The Ising ferromagnet in a field on the stacked Lieb lattice, from its Lee–Yang zeros

The infinite stacked Lieb lattice has sites A, B and C in each cell (r₁,r₂,r₃). The bonds are A–A(0,0,1), A–B, A–B(−1,0,0), A–C, A–C(0,−1,0), B–B(0,0,1), C–C(0,0,1) and their translates, where a bare letter means cell 0. Relative to all spins up, each bond of unlike spins has weight u = e^(−2βJ) = 2/3, and each down spin z = e^(−2βh) = 1/3. Bound p = lim (ln Z)/N per site.

Bounds, including that on the zeros' angle, are rounded outwards (lower ones down, upper ones up). Gaps come from the printed numbers.

By Lee and Yang all zeros lie at z = e^(iθ), so p is the mean of g(x) = ½ ln(4/9 + (1/3)x) over x = 2 − 2cos θ in [0, 4], and g's derivatives alternate in sign. The cluster expansion p = Σ bₖzᵏ gives cₖ = ⟨cos kθ⟩ = −k bₖ, and then ⟨x⟩ = 2 − 2c₁, ⟨x²⟩ = 6 − 8c₁ + 2c₂, and so on.

A cell has two sites of coordination 4 and one site of coordination 6, seven bonds, no triangles and four four-rings. Expanding the density of down spins on Weitz's tree of self-avoiding walks gives, per cell of three sites:
3b₁ = 2u⁴ + u⁶, so c₁ = −352/2187
3b₂ = 2u⁶ + u⁸ − 3u¹⁰ − (3/2)u¹², so c₂ ≈ −0.1007
3b₃ = 2u⁸ + 6u¹⁰ − (46/3)u¹² − 5u¹⁴ + 10u¹⁶ + (10/3)u¹⁸, so c₃ ≈ −0.06426
3b₄ = 2u¹⁰ + 29u¹² − 74u¹⁴ − (31/2)u¹⁶ + 93u¹⁸ + (21/2)u²⁰ − 37u²² − (35/4)u²⁴, so c₄ ≈ −0.05564
3b₅ = 2u¹² + 109u¹⁴ − 312u¹⁶ − 60u¹⁸ + (3162/5)u²⁰ − 50u²² − 500u²⁴ + 12u²⁶ + 142u²⁸ + (126/5)u³⁰, so c₅ ≈ −0.04851
3b₆ = 8u¹⁴ + 333u¹⁶ − (3238/3)u¹⁸ − 509u²⁰ + 3854u²² − (2771/3)u²⁴ − 4421u²⁶ + (2423/2)u²⁸ + 2464u³⁰ − 307u³² − 554u³⁴ − 77u³⁶, so c₆ ≈ −0.04052
The next cₖ are about −0.0312, −0.0235, −0.0167.

For k = 0, 1, …, the moments mₖ = ⟨xᵏ⟩ begin 1, 5078/2187, 3765926/531441, then about 23.7489, 83.3055, 300.204. The means of (4 − x)xᵏ begin 3670/2187, 1169890/531441, then about 4.59609, 11.6902, 33.0174. These means, and the rules and series below, use the unrounded cₖ.

A Gauss, Radau or Lobatto rule replaces the spectrum by a few weighted nodes with the same moments up to order K, fixing none, one or both ends of x's range as nodes. The others are the roots of a polynomial that is orthogonal under the weight which vanishes at those ends. The rule integrates a Hermite interpolant of g, whose remainder has one sign, so rules with a node at 0 give lower bounds and the others upper bounds.
K = 1: Lobatto gives 0.4195 g(0) + 0.5805 g(4) ≈ −0.1701 + 0.1670, so p ≥ −0.004.
   Gauss gives g(2.322), so p ≤ 0.099.
K = 2: Radau gives 0.2392 g(0) + 0.7608 g(3.052) ≈ −0.097 + 0.144, so p ≥ 0.047.
   Radau gives 0.6242 g(1.312) + 0.3758 g(4) ≈ −0.039 + 0.108, so p ≤ 0.069.
K = 3: Lobatto gives 0.155933 g(0) + 0.55140 g(2.0878) + 0.292664 g(4) ≈ −0.06323 + 0.03622 + 0.08419, so p ≥ 0.0571.
   Gauss, from the roots of x² − 4.3040x + 2.9071, gives 0.4353 g(0.8390) + 0.5647 g(3.465) ≈ −0.07026 + 0.13261, so p ≤ 0.0624.
K = 4: Radau, from the roots of x² − 5.101x + 5.340, gives 0.10897 g(0) + 0.42267 g(1.471) + 0.46836 g(3.630) ≈ −0.0442 − 0.0143 + 0.1179, so p ≥ 0.0594.
   Radau, from the roots of x² − 3.313786x + 1.608205, gives 0.325733 g(0.590549) + 0.444504 g(2.72324) + 0.229763 g(4) ≈ −0.072356 + 0.067059 + 0.066099, so p ≤ 0.0609.

Gaps are relative to the last row's midpoint, p ≈ 0.0603.
K | p ≥ | p ≤ | gap/p
5 | 0.06004 | 0.06041 | 0.61%
6 | 0.06020 | 0.06031 | 0.18%
7 | 0.060243 | 0.060272 | 0.048%
8 | 0.0602554 | 0.0602638 | 0.014%
9 | 0.0602589 | 0.0602614 | 0.0041%
These rules and 9 exact moments took 2 s. Up to K = 1 the lower rules don't beat the trivial p ≥ 0. The cluster expansion begins with about 0.05365 + 0.005593 + 0.0007933 + 0.0001717 ≈ 0.06021. Over a range of z, K = 8 gives:
z | p ≥ | p ≤
1/10 | 0.016621 | 0.016622
1/4 | 0.043784 | 0.043785
1/3 | 0.060255 | 0.060264
1/2 | 0.09689 | 0.09717
3/4 | 0.1612 | 0.1690
9/10 | 0.194 | 0.229

The magnetization is M = ⟨(8/9)/(4/9 + (1/3)x)⟩. That function's derivatives have the opposite signs, so the K = 9 rules swap sides and give 0.863625 ≤ M ≤ 0.863674. The lowest node of the upper rule for p, x = 0.216, proves that zeros come within 0.470 radians of z = 1.